Local energies for two electrons on a graph of seven sites and 13 bonds

The bonds ⟨ij⟩ are 1–2, 1–3, 1–4, 1–5, 2–3, 2–5, 2–6, 3–4, 3–6, 4–5, 4–6, 5–6, 6–7. An up and a down electron hop with amplitude −t, and have energy U on the same site and V on bonded sites. Enclose the lowest eigenvalue E₀ for
  (a) t = 1; U = −4; V = 0
  (b) t = 1 on 6–7 and 2 elsewhere; U = 12; V = 1

Bounds are rounded outwards (lower ones down, upper ones up). Percentages come from the rounded numbers as printed.

(a) Let ψ depend on the particles' sites, in the order named. No off-diagonal element is positive, so by Perron–Frobenius some ground state is nonnegative and has every symmetry. Up to the site permutations (2 3 4 5) and (2 4), and exchanging the electrons, the amplitudes (with their weights) are ψ₁ on [1,1] (1), ψ₂ on [1,2] (8), ψ₃ on [1,6] (2), ψ₄ on [1,7] (2), ψ₅ on [2,2] (4), ψ₆ on [2,3] (8), ψ₇ on [2,4] (4), ψ₈ on [2,6] (8), ψ₉ on [2,7] (8), ψ₁₀ on [6,6] (1), ψ₁₁ on [6,7] (2), ψ₁₂ on [7,7] (1). The weight w counts the configurations that share an amplitude. H is symmetric for the squared norm Σ wψ², and ⟨H⟩ = Σ wψ(Hψ)/Σ wψ². On the amplitudes, H acts as
  (Hψ)₁ = −4ψ₁ − 8ψ₂
  (Hψ)₂ = −ψ₁ − 2ψ₂ − ψ₃ − ψ₅ − 2ψ₆ − ψ₇
  (Hψ)₃ = −4ψ₂ − ψ₄ − 4ψ₈
  (Hψ)₄ = −ψ₃ − 4ψ₉
  (Hψ)₅ = −2ψ₂ − 4ψ₅ − 4ψ₆ − 2ψ₈
  (Hψ)₆ = −2ψ₂ − 2ψ₅ − 2ψ₇ − 2ψ₈
  (Hψ)₇ = −2ψ₂ − 4ψ₆ − 2ψ₈
  (Hψ)₈ = −ψ₃ − ψ₅ − 2ψ₆ − ψ₇ − 2ψ₈ − ψ₉ − ψ₁₀
  (Hψ)₉ = −ψ₄ − ψ₈ − 2ψ₉ − ψ₁₁
  (Hψ)₁₀ = −8ψ₈ − 4ψ₁₀ − 2ψ₁₁
  (Hψ)₁₁ = −4ψ₉ − ψ₁₀ − ψ₁₂
  (Hψ)₁₂ = −2ψ₁₁ − 4ψ₁₂
The row sums are −12, −8, −9, −5, −12, −8, −8, −9, −5, −14, −6, −6, so E₀ ≥ −14 (Gershgorin).

For any positive ψ, the lowest level is a weighted average of the entry-by-entry ratios Hψ/ψ, as the overlap of ψ with that nonnegative ground state shows. So the least ratio is a lower bound (Barta), while ⟨H⟩ is an upper bound. ψ = (5, 3, 3, 1, 5, 3, 3, 3, 1, 5, 2, 1) gives Hψ = (−44, −28, −25, −7, −44, −28, −24, −29, −8, −48, −10, −8), with ratios of about −8.8, −9.33, −8.33, −7, −8.8, −9.33, −8, −9.67, −8, −9.6, −5, −8. The least gives E₀ ≥ −29/3 ≥ −9.6667, and ⟨H⟩ = (−220 − 672 − 150 − 14 − 880 − 672 − 288 − 696 − 64 − 240 − 40 − 8)/(25 + 72 + 18 + 2 + 100 + 72 + 36 + 72 + 8 + 25 + 8 + 1) = −3944/439 ≤ −8.9840.

ψ = (16, 10, 10, 3, 16, 10, 9, 11, 3, 19, 4, 2) gives Hψ = (−144, −91, −87, −22, −146, −92, −82, −99, −24, −172, −33, −16), with ratios of about −9, −9.1, −8.7, −7.33, −9.125, −9.2, −9.11, −9, −8, −9.05, −8.25, −8. The least gives E₀ ≥ −46/5 = −9.2, and ⟨H⟩ = (−2304 − 7280 − 1740 − 132 − 9344 − 7360 − 2952 − 8712 − 576 − 3268 − 264 − 32)/(256 + 800 + 200 + 18 + 1024 + 800 + 324 + 968 + 72 + 361 + 32 + 4) ≤ −9.0479.

Hence −9.2 ≤ E₀ ≤ −9.0479, a gap of 3.0% of the trial energy's depth below the best unsymmetrized configuration (at −4). Numerically (uncertified) E₀ ≈ −9.0574, so the lower bound has 94% of the slack.

(b) Now
  (Hψ)₁ = 12ψ₁ − 16ψ₂
  (Hψ)₂ = −2ψ₁ − 3ψ₂ − 2ψ₃ − 2ψ₅ − 4ψ₆ − 2ψ₇
  (Hψ)₃ = −8ψ₂ − ψ₄ − 8ψ₈
  (Hψ)₄ = −ψ₃ − 8ψ₉
  (Hψ)₅ = −4ψ₂ + 12ψ₅ − 8ψ₆ − 4ψ₈
  (Hψ)₆ = −4ψ₂ − 4ψ₅ + ψ₆ − 4ψ₇ − 4ψ₈
  (Hψ)₇ = −4ψ₂ − 8ψ₆ − 4ψ₈
  (Hψ)₈ = −2ψ₃ − 2ψ₅ − 4ψ₆ − 2ψ₇ − 3ψ₈ − ψ₉ − 2ψ₁₀
  (Hψ)₉ = −2ψ₄ − ψ₈ − 4ψ₉ − 2ψ₁₁
  (Hψ)₁₀ = −16ψ₈ + 12ψ₁₀ − 2ψ₁₁
  (Hψ)₁₁ = −8ψ₉ − ψ₁₀ + ψ₁₁ − ψ₁₂
  (Hψ)₁₂ = −2ψ₁₁ + 12ψ₁₂
The row sums are −4, −15, −17, −9, −4, −15, −16, −16, −9, −6, −9, 10, so E₀ ≥ −17.

ψ = (3, 5, 6, 1, 3, 5, 6, 5, 1, 4, 1, 1) gives Hψ = (−44, −71, −81, −14, −44, −71, −80, −74, −13, −34, −12, 10), with ratios of about −14.67, −14.2, −13.5, −14, −14.67, −14.2, −13.33, −14.8, −13, −8.5, −12, 10. The least gives E₀ ≥ −74/5 = −14.8, and ⟨H⟩ = (−132 − 2840 − 972 − 28 − 528 − 2840 − 1920 − 2960 − 104 − 136 − 24 + 10)/(9 + 200 + 72 + 2 + 36 + 200 + 144 + 200 + 8 + 16 + 2 + 1) = −6237/445 ≤ −14.0157.

ψ = (10, 16, 19, 4, 10, 16, 18, 16, 3, 10, 3, 1) gives Hψ = (−136, −226, −260, −43, −136, −224, −256, −229, −42, −142, −32, 6), with ratios of about −13.6, −14.125, −13.68, −10.75, −13.6, −14, −14.22, −14.31, −14, −14.2, −10.67, 6. The least gives E₀ ≥ −229/16 = −14.3125, and ⟨H⟩ = (−1360 − 28928 − 9880 − 344 − 5440 − 28672 − 18432 − 29312 − 1008 − 1420 − 192 + 6)/(100 + 2048 + 722 + 32 + 400 + 2048 + 1296 + 2048 + 72 + 100 + 18 + 1) ≤ −14.0666.

Hence −14.3125 ≤ E₀ ≤ −14.0666, a gap of 1.7% of the trial energy's depth below the best unsymmetrized configuration (at 0). Numerically E₀ ≈ −14.0769, so the lower bound has 96% of the slack.